Fermions at fillings 1/3, 4/9 and 3/5 of the lowest Landau level, with V₁ = 1, V₃ = 0.2, V₅ = 0.1 and V₇ = 0.5

Spin-polarized fermions on the infinite plane are confined to the lowest Landau level, with ν particles per flux quantum. A pair with relative angular momentum m costs Vₘ, with V₁ = 1, V₃ = 0.2, V₅ = 0.1 and V₇ = 0.5, and all others zero. We bound e, the least energy per particle, in this projected model.

Bounds are rounded outwards: lower ones down, and upper ones (the trial states' energies) up. Gaps and percentages come from the printed numbers.

The guiding centres Rⱼ have a structure factor s = ⟨|Σⱼ exp(ik·Rⱼ)|²⟩/N ≥ 0, averaged over angles and without the mean density's peak. Write x = k² and [f] = ∫s f exp(−x/2) dx. A particle has on average aₘ = 2ν − 2(−1)ᵐ + [Lₘ] ≥ 0 partners of relative angular momentum m, with Laguerre's Lₘ(x). The statistics make aₘ = 0 for even m. Pairs of holes can't be negative in number either, so aₘ ≥ 8 − 4/ν for odd m. With U = L₁ + 0.2L₃ + 0.1L₅ + 0.5L₇ = 9/5 − (28/5)x + (121/20)x² − (187/60)x³ + (3/4)x⁴ − (53/600)x⁵ + (7/1440)x⁶ − (1/10080)x⁷, e = ½ΣVₘaₘ = 1.8ν + 1.8 + [U]/2. Since s ≥ 0, any W ≤ U has [W] ≤ [U]. A certificate is a W whose moment the constraints bound from below. Interval arithmetic proves each inequality for all x > 0.

Those are the pair constraints. For three-fermion operators O, ⟨O†O + OO†⟩ ≥ 0 gives matrix conditions on the same unknowns. T2 is for a pair with odd m and a hole with angular momentum j about it, up to some m + j. Its diagonal is aₘ/4 + [ψ] ≥ 1, where ψ = 2(i!/(i + l)!) xˡ Lᵢ⁽ˡ⁾(x)² exp(−x/2), i = min(m, j) and l = |m − j|. T1 is for three particles, up to some total angular momentum, and starts with 3a₁ + a₃ ≥ 16 − 16/(3ν).

ν = 1/3.
W = −0.572L₀ + 0.61L₁ − 0.301L₂ − 0.143L₄ + 0.004L₅ − 0.067L₆ + 0.463L₇ − 0.015L₈ + 0.002L₁₀ + 0.001L₁₁ = −0.018 − 2.206x + 7.324x²/2 − 13.898x³/6 + 14.777x⁴/24 − 9.451x⁵/120 + 3.636x⁶/720 − 0.913x⁷/5040 + 0.24x⁸/40320 − 0.075x⁹/362880 + 0.013x¹⁰/3628800 − 0.001x¹¹/39916800 ≤ U

x | 0.5 | 1 | 1.6 | 4.7 | 7 | 11.7 | 15
U | 0.167 | −0.200 | −0.370 | −3.696 | −3.631 | −47.57 | 71.68
W | −0.459 | −0.337 | −0.371 | −3.702 | −4.022 | −47.64 | 66.65

So [W] = −4.348 + 0.036ν + 0.61a₁ + 0.004a₅ + 0.463a₇ + 0.001a₁₁, and e ≥ 2.4 − 2.168 = 0.232.

ν = 4/9.
W = −1.2L₀ + 0.28L₁ − 0.51L₂ − 0.17L₄ − 0.03L₆ + 0.5L₇ = −1.13 − 1.9x + 8.52x²/2 − 16.22x³/6 + 16.88x⁴/24 − 10.32x⁵/120 + 3.47x⁶/720 − 0.5x⁷/5040 ≤ U

x | 0.5 | 1 | 2.6 | 5 | 7 | 10 | 19.6
U | 0.167 | −0.200 | −1.441 | −3.621 | −3.631 | −30.15 | −718
W | −1.312 | −0.851 | −1.454 | −3.660 | −4.330 | −36.75 | −724

So [W] = −5.38 + 2.26ν + 0.28a₁ + 0.5a₇, and e ≥ 2.6 − 1969/900 = 371/900.

ν = 3/5.
W = −0.98L₀ + 0.39L₁ − 0.43L₂ − 0.15L₄ + 0.01L₅ − 0.04L₆ + 0.5L₇ = −0.7 − 2.24x + 8.67x²/2 − 16.2x³/6 + 16.8x⁴/24 − 10.27x⁵/120 + 3.46x⁶/720 − 0.5x⁷/5040 ≤ U

x | 0.5 | 1 | 2.3 | 4 | 5.4 | 7 | 10 | 17.6
U | 0.167 | −0.200 | −1.008 | −3.434 | −3.404 | −3.631 | −30.15 | 163
W | −1.033 | −0.686 | −1.013 | −3.479 | −3.425 | −4.096 | −34.44 | 155

So [W] = −2.96 + 0.39(a₁ − 4/3) + 0.01(a₅ − 4/3) + 0.5(a₇ − 4/3), and e ≥ 2.88 − 1.48 = 1.4.

Upper bounds come from Hartree–Fock states. Uniform occupation gives 2νΣVₘ, and each density wave adds its direct energy less its exchange. Laughlin's 1/p state has aₘ = 0 for m < p, so its energy is at most the largest that the constraints then allow. Six crystals that converged poorly are left out.

State | ν = 1/3 | ν = 4/9 | ν = 3/5
uniform occupation | 1.200 | 1.600 | 2.160
stripes | 0.741 (period 3.5) | 1.155 (period 3.4) | 1.854 (period 3.4)
triangular Wigner crystal | 0.762 | 1.073 | 1.813 (of holes)
Laughlin fluid | 1.427 (1/3) | – | –
triangular crystal of 2-particle bubbles | – | 1.412 | 2.037 (of holes)
domains of Laughlin's 1/3 and 2/3 | – | 1.970 | 2.393
triangular crystal of 4-particle bubbles | – | – | 2.081 (of holes)

Optimized lower bounds follow, first from the pair constraints up to a given m, and last with one group of them left out.

Constraints | ν = 1/3 | ν = 4/9 | ν = 3/5 | Time
m ≤ 7 | 0.162 | 0.426 | 1.407 | 0.03 s
m ≤ 11 | 0.236 | 0.445 | 1.439 | 0.06 s
m ≤ 15 | 0.239 | 0.446 | 1.440 | 0.07 s
m ≤ 19 | 0.244 | 0.448 | 1.443 | 0.09 s
pairs and T1 to 15 | 0.244 | 0.575 | 1.452 | 0.2 s
pairs and T2 to 4 | 0.244 | 0.448 | 1.443 | 0.1 s
pairs and T2 to 10 | 0.253 | 0.644 | 1.473 | 0.5 s
pairs and T1 to 15 and T2 to 16 | 0.280 | 0.713 | 1.521 | 1.3 s
m ≤ 19 without aₘ ≥ 0 | −0.490 | 0.191 | 1.443 | –
m ≤ 19 without hole pairs | – | – | 1.146 | –

With gaps relative to the best trial energy:
At ν = 1/3, 0.280 ≤ e ≤ 0.741 (62%); T1 and T2 close 7.2% of the gap that pairs leave.
At ν = 4/9, 0.713 ≤ e ≤ 1.073 (34%); T1 and T2 close 42% of the gap that pairs leave.
At ν = 3/5, 1.521 ≤ e ≤ 1.813 (16%); T1 and T2 close 21% of the gap that pairs leave.

The first amplitudes at the relaxations' optima are uncertified, and 0 means under 0.0005.

m | 1 | 3 | 5 | 7
ν = 1/3: aₘ with pair constraints | 0 | 2.43 | 0.04 | 0
with T1 and T2 | 0 | 2.24 | 1.14 | 0
in the best trial state | 0.52 | 1.71 | 1.54 | 0.94
ν = 4/9: aₘ with pair constraints | 0 | 4.41 | 0.16 | 0
with T1 and T2 | 0.42 | 3.16 | 1.65 | 0.43
in the best trial state | 0.83 | 2.32 | 2.05 | 1.29
ν = 3/5: aₘ with pair constraints | 1.33 | 3.76 | 1.35 | 1.33
with T1 and T2 | 1.42 | 3.40 | 2.31 | 1.43
in the best trial state | 1.72 | 2.68 | 2.74 | 2.19